Two-electron density-matrix bounds for nitrosophosphaethyne (PCNO) with N–O at 2.4 Å, (8e, 8o)

The model geometry is linear, with these bond lengths in Å: C–P 1.65; C–N 1.20; N–O 1.19. From there N–O is set to 2.4 Å, the pieces moving rigidly. H is the Coulomb Hamiltonian of 8 electrons in the 8 natural orbitals of a ¹B₁ CASSCF/def2-SVP solution, with 14 inner orbitals (10 a₁, 2 b₁, 2 b₂) kept full. This finite model is defined by its integrals in double precision, and its lower bounds say nothing about the continuum.

Orbitals (C2v labels; main atomic weights; outer means beyond the valence shells):
1 (a₁): O 2sσ
2 (b₁): O 2pπ
3 (b₂): mixed π; O 2p 49%, P 3p 45%
4 (a₁): O 2pσ
5 (b₁): P 3pπ
6 (b₂): mixed π; O 2p 51%, P 3p 44%
7 (b₁), 8 (b₂): outer O pπ

The determinant Φ with occupations |22200200⟩ lies at −507.3484 hartree. E is H's lowest singlet eigenvalue, in millihartree (mEh) from there, and −E will be called the correlation energy. How closely does each positivity condition bound E, and what does it forbid?

Energy bounds are rounded outwards (lower ones down, upper ones up). The gaps and percentages that follow come from the printed numbers.

⟨H⟩ is linear in the one- and two-electron density matrices (the moments), so its minimum under conditions that every state obeys is a lower bound, here certified in interval arithmetic. The minimizing moments are called the optimum. With annihilators a, occupations n = a†a and their total N, ⟨B†B⟩ ≥ 0 for any linear combination B of monomials aa (D), a†a† (Q) or a†a (G). For aaa (T1) or a†aa (T2), the three-electron terms cancel in ⟨B†B + BB†⟩ ≥ 0. The moments are spin-invariant, and obey the sum rules ⟨X(N − 8)⟩ = ⟨XS_z⟩ = 0 for X = 1 or a†a. So the 8 electrons form 10 singlet and 18 triplet pairs, as do the 8 holes. The 337 distinct moments fill blocks of these sizes.
operators | A₁ | A₂ | B₁ | B₂
D, Q, spin 0 | 15 | 9 | 6 | 6
D, Q, spin 1 | 7 | 9 | 6 | 6
G, spin 0 | 22 | 18 | 12 | 12
G, spin 1 | 22 | 18 | 12 | 12
T1, spin 1/2 | 38 | 36 | 47 | 47
T1, spin 3/2 | 12 | 18 | 13 | 13
T2, spin 1/2 | 116 | 108 | 144 | 144
T2, spin 3/2 | 50 | 54 | 60 | 60

Full CI (420 ¹B₁ functions) gives a state Ψ with the leading weights |22211000⟩ 0.388, |22011200⟩ 0.356, |22111100⟩ 0.248, |20211020⟩ 0.0013, |20011220⟩ 0.0012, |21111011⟩ 0.00086 and occupations 1.997, 1.991, 1.032, 1.000, 1.000, 0.966, 0.009, 0.004. By symmetry Φ has no weight in it, so the correlation energy here includes a change of configuration. Another singlet lies only about 6.7 mEh higher, so an optimum may resemble a mixture of states more than Ψ. Ψ proves E ≤ −193.7836 and is numerically exact, so a lower bound's gap to that is its own slack.

In the ladder, Pauli caps each spin orbital at one electron. An eigenvalue is the least value of a condition's mean square over B with coefficients of norm 1, and the last column has those below −10⁻⁵ of the next two conditions, at each optimum.
conditions | E ≥ | gap | gap over −E | seconds | eigenvalues
D | −4654 | 4460.2164 | 2302% | 0.06 | Q −3.0, G −12
D+Pauli | −4188 | 3994.2164 | 2061% | 0.06 | Q −1.0, G −6.0
DQ | −1398 | 1204.2164 | 621% | 0.09 | G −1.3, T1 −0.50
DG | −280.4 | 86.6164 | 45% | 0.1 | Q −0.39, T1 −0.39
DQG | −209.99 | 16.2064 | 8.4% | 0.2 | T1 −0.020, T2 −0.041
DQG+T1 | −203.59 | 9.8064 | 5.1% | 0.4 | T2 −0.013
DQG+T2 | −194.029 | 0.2454 | 0.13% | 2.0 | T1 −0.0019
DQG+T1+T2 | −193.9169 | 0.1333 | 0.069% | 2.3 | –

D alone lets orbital 1 [O 2sσ] hold 4.00 electrons, and Pauli closes 10% of the D gap.

The D+Pauli optimum violates Q, for example on orbital 5 [P 3pπ]. For B = a†₅↑a†₅↓, B†B = (1−n₅↑)(1−n₅↓) = 1 − n₅↑ − n₅↓ + n₅↑n₅↓ has the rounded mean 0.000 in Ψ, but −1.000 in that optimum. In all, Q closes 70% of the D+Pauli gap. Imposing this inequality alone gives E ≥ −3814, or 13% of the gain from Q.

The DQ optimum violates G, for example on orbitals 3 [mixed π], 5 [P 3pπ] and 6 [mixed π]. Take B₁ = a†₃↑a₅↓ and B₂ = a†₆↑a₅↓.
rounded mean of | Ψ | DQ
B₁†B₁ = (1−n₃↑)n₅↓ = n₅↓ − n₃↑n₅↓ | 0.204 | 0.107
B₂†B₂ = n₅↓(1−n₆↑) = n₅↓ − n₅↓n₆↑ | 0.214 | 0.094
B₁†B₂ = −n₅↓a†₆↑a₃↑ | 0.125 | 0.400
In the last column the cross term's size exceeds the Cauchy–Schwarz limit √(0.107×0.094) = 0.100. For B = B₁ − B₂, ⟨B†B⟩ = 0.107 + 0.094 − 2×0.400 = −0.599, against 0.168 in Ψ. In all, G closes 99% of the DQ gap. Imposing this 2×2 block alone gains next to nothing. All of G on these 3 orbitals gives E ≥ −1310, or 7.4% of the gain from G.

The DG optimum violates Q, for example on orbital 2 [O 2pπ]. For B = a†₂↑a†₂↓, B†B = (1−n₂↑)(1−n₂↓) = 1 − n₂↑ − n₂↓ + n₂↑n₂↓ has the mean 0.003 in Ψ, but −0.104 in that optimum. In all, Q closes 81% of the DG gap. Imposing this inequality alone gives E ≥ −279.6, or 1.1% of the gain from Q.

The DQG optimum violates T1, for example on orbitals 2 [O 2pπ] and 5 [P 3pπ]. For B = a₅↓a₅↑a₂↑ (braces are anticommutators), {B†, B} = n₂↑n₅↑n₅↓ + (1−n₂↑)(1−n₅↑)(1−n₅↓) = 1 − n₂↑ − n₅↑ − n₅↓ + n₂↑n₅↑ + n₂↑n₅↓ + n₅↑n₅↓ has the rounded mean 0.000 in Ψ, but −0.007 in that optimum. In all, T1 closes 39% of the DQG gap. Imposing this inequality alone gains next to nothing. All of T1 on these 2 orbitals gains next to nothing.

The DQG optimum violates T2, for example on orbitals 3 [mixed π], 5 [P 3pπ] and 6 [mixed π]. Take B₁ = a†₅↓a₆↓a₆↑, B₂ = a†₅↑a₆↑a₃↑ and B₃ = a†₅↓a₆↑a₃↓.
rounded mean of | Ψ | DQG
{B₁†, B₁} = (1−n₅↓)n₆↑n₆↓ + n₅↓(1−n₆↑)(1−n₆↓) = n₅↓ − n₅↓n₆↑ − n₅↓n₆↓ + n₆↑n₆↓ | 0.375 | 0.389
{B₂†, B₂} = n₃↑(1−n₅↑)n₆↑ + (1−n₃↑)n₅↑(1−n₆↑) | 0.166 | 0.090
{B₃†, B₃} = n₃↓(1−n₅↓)n₆↑ + (1−n₃↓)n₅↓(1−n₆↑) | 0.037 | 0.064
{B₁†, B₂} = −[n₆↑ + (1−n₆↑)]a†₅↑a†₆↓a₅↓a₃↑ = −a†₅↑a†₆↓a₅↓a₃↑ | 0.249 | 0.173
{B₁†, B₃} = −[(1−n₅↓)n₆↑ − n₅↓(1−n₆↑)]a†₆↓a₃↓ = (n₅↓ − n₆↑)a†₆↓a₃↓ | 0.116 | 0.105
{B₂†, B₃} = −[n₆↑ + (1−n₆↑)]a†₃↑a†₅↓a₅↑a₃↓ = −a†₃↑a†₅↓a₅↑a₃↓ | 0.077 | 0.001
For B = B₁ − 2B₂ − 2B₃, the last column gives ⟨B†B + BB†⟩ = 0.389 + 4×0.090 + 4×0.064 − 4×0.173 − 4×0.105 + 8×0.001 = −0.099, against 0.343 in Ψ. In all, T2 closes 98% of the DQG gap. Imposing this 3×3 block alone gains next to nothing. All of T2 on these 3 orbitals gives E ≥ −209.97, or 0.1% of the gain from T2.

The DQG+T1 optimum violates T2, for example on orbitals 3 [mixed π], 5 [P 3pπ] and 6 [mixed π]. Take B₁ = a†₃↓a₅↓a₅↑ and B₂ = a†₆↓a₅↓a₅↑.
rounded mean of | Ψ | DQG+T1
{B₁†, B₁} = (1−n₃↓)n₅↑n₅↓ + n₃↓(1−n₅↑)(1−n₅↓) = n₃↓ − n₃↓n₅↑ − n₃↓n₅↓ + n₅↑n₅↓ | 0.0000 | 0.0018
{B₂†, B₂} = n₅↑n₅↓(1−n₆↓) + (1−n₅↑)(1−n₅↓)n₆↓ | 0.0000 | 0.0007
{B₁†, B₂} = −[n₅↑n₅↓ − (1−n₅↑)(1−n₅↓)]a†₆↓a₃↓ = (1 − n₅↑ − n₅↓)a†₆↓a₃↓ | 0.0000 | 0.0036
In the last column the cross term's size exceeds the Cauchy–Schwarz limit √(0.0018×0.0007) = 0.0011. For B = B₁ − B₂, ⟨B†B + BB†⟩ = 0.0018 + 0.0007 − 2×0.0036 = −0.0047, against 0.0000 in Ψ. In all, T2 closes 99% of the DQG+T1 gap. Imposing this 2×2 block alone gains next to nothing. All of T2 on these 3 orbitals gains next to nothing.

The optima's moments, here and above, are uncertified. In this selection, n with no arrow counts both spins, and S is an orbital's spin.
rounded mean of | Ψ | DQG+T1+T2 | DQG+T1 | DQG | DQ
n₁ | 1.997 | 1.997 | 1.993 | 1.991 | 1.854
n₂ | 1.991 | 1.987 | 1.731 | 1.737 | 1.685
n₃ | 1.032 | 1.035 | 1.155 | 1.160 | 1.127
n₄ | 1.000 | 1.000 | 1.007 | 1.003 | 1.002
n₅ | 1.000 | 1.000 | 1.004 | 1.002 | 1.000
n₆ | 0.966 | 0.968 | 1.094 | 1.086 | 1.125
n₇ | 0.009 | 0.009 | 0.010 | 0.012 | 0.145
n₈ | 0.004 | 0.004 | 0.006 | 0.008 | 0.062
a†₆↑a†₆↓a₃↓a₃↑ | −0.373 | −0.372 | −0.302 | −0.330 | 0.008
a†₇↑a†₇↓a₂↓a₂↑ | −0.058 | −0.058 | −0.051 | −0.053 | −0.197
a†₈↑a†₈↓a₁↓a₁↑ | −0.011 | −0.012 | −0.016 | −0.024 | −0.054
S₄·S₅ | −0.500 | −0.500 | −0.511 | −0.592 | −0.126
S₃·S₄ | −0.133 | −0.133 | −0.152 | −0.115 | −0.316

So −193.9169 ≤ E ≤ −193.7836.